12 repelling beads joined by 18 springs

Classical beads a to l move in three dimensions. Each of the springs ab, ai, bc, bj, bk, cd, de, ef, ek, el, fg, gh, hi, hj, hl, jk, jl, kl has the energy r²/2, and each of the 66 pairs of beads adds 1/r, r being their distance. Springs can cross. Enclose the lowest energy E₀.

Bounds are rounded outwards (lower ones down, upper ones up), the best c down, and energies in other dimensions up. Gaps come from the printed bounds.

For any w > 0, 1/r ≥ m(w) − wr²/2 with m = (3/2)w^(1/3), and equality at w = 1/r³. Giving each pair a weight w leaves Σ m(w) plus a quadratic form in the positions, with the matrix Ω = L − L(w), where L is the springs' graph Laplacian and L(w) that of the weights. So Ω ⪰ 0 proves E₀ ≥ Σ m(w).

Equal weights. The degrees are 2, 4, 2, 2, 4, 2, 2, 4, 2, 4, 4, 4, and det(λ − L) = λ(λ − 3)(λ² − 7λ + 8)(λ⁴ − 13λ³ + 56λ² − 90λ + 42)². Its lowest nonzero root, 0.7829, must cover the eigenvalue 12w of L(w), so w = 0.06524 (rounded down) and E₀ ≥ 39.85.

Paths. There are 18, 27, 18, 3 pairs at graph distances D = 1, 2, 3, 4. Try w = c/D³. By Cauchy–Schwarz a pair's r² is at most D times the sum of r² along a shortest path, so it loads each spring there by c/D², shared equally among such paths. The loads, divided by c, are
ab bc de ef gh hi: 1 + 4/4 + 4/9 + 1/16 = 2.5069
bj bk ek el hj hl: 1 + (7/2)/4 + 3/9 + (1/2)/16 = 2.2396
ai cd fg: 1 + 2/4 + (8/3)/9 + 1/16 = 1.8588
jk jl kl: 1 + 1/4 + (4/3)/9 = 1.3981
Loads up to 1 keep Ω ⪰ 0, so c ≈ 0.3989. The unrounded c gives m ≈ 1.1042, 0.5521, 0.3681, 0.2760 and E₀ ≥ 42.23. Testing Ω directly allows c = 0.5157, for 46.01.

Free weights. E is convex in the Gram matrix of the beads, so its minimum in 11 dimensions is easy to find, and its unrounded distances give the best w, here rounded down.
pairs | D | r | w | m
ab bc de ef gh hi | 1 | 1.506 | 0.292 | 0.9951
ai cd fg | 1 | 1.301 | 0.453 | 1.1520
bj bk ek el hj hl | 1 | 1.300 | 0.455 | 1.1537
jk jl kl | 1 | 1.040 | 0.889 | 1.4423
ac df gi | 2 | 2.851 | 0.0431 | 0.5259
ah bd bi ce eg fh | 2 | 2.310 | 0.0811 | 0.6493
aj ck dk fl gl ij | 2 | 1.843 | 0.159 | 0.8126
ak cj dl fk gj il | 2 | 2.522 | 0.0623 | 0.5946
be bh eh | 2 | 2.358 | 0.0762 | 0.6359
bl ej hk | 2 | 2.035 | 0.118 | 0.7357
ad ag cf ci dg fi | 3 | 3.678 | 0.02 | 0.4072
ae bf bg ch dh ei | 3 | 3.472 | 0.0238 | 0.4315
al cl dj fj gk ik | 3 | 2.778 | 0.0466 | 0.5398
af cg di | 4 | 4.152 | 0.0139 | 0.3607
Ω has the diagonal 0.785, 2.026, 0.785, 0.785, 2.026, 0.785, 0.785, 2.026, 0.785, 0.658, 0.658, 0.658, and exact elimination finds only the positive pivots 0.785, 1.39, 0.460, 0.234, 0.555, 0.261, 0.138, 0.294, 0.007, 0.03, 0.03. So E₀ ≥ 48.060. Weights of 14 digits (0.01 s) give 48.094656, and with the best of 150 descents in 3D,
48.094656 ≤ E₀ ≤ 48.094657.

Relative to the upper bound, the gap is 17% with equal weights, 12% with paths, 4.3% with the best c and under 0.0001% with free weights. The relaxed optimum spans 3 dimensions (numerically), with Σx² = 16.9, 16.9, 1.94 along its principal axes. The best energies found in 1D (66.5641) and in 2D (48.1887) obey the same bound.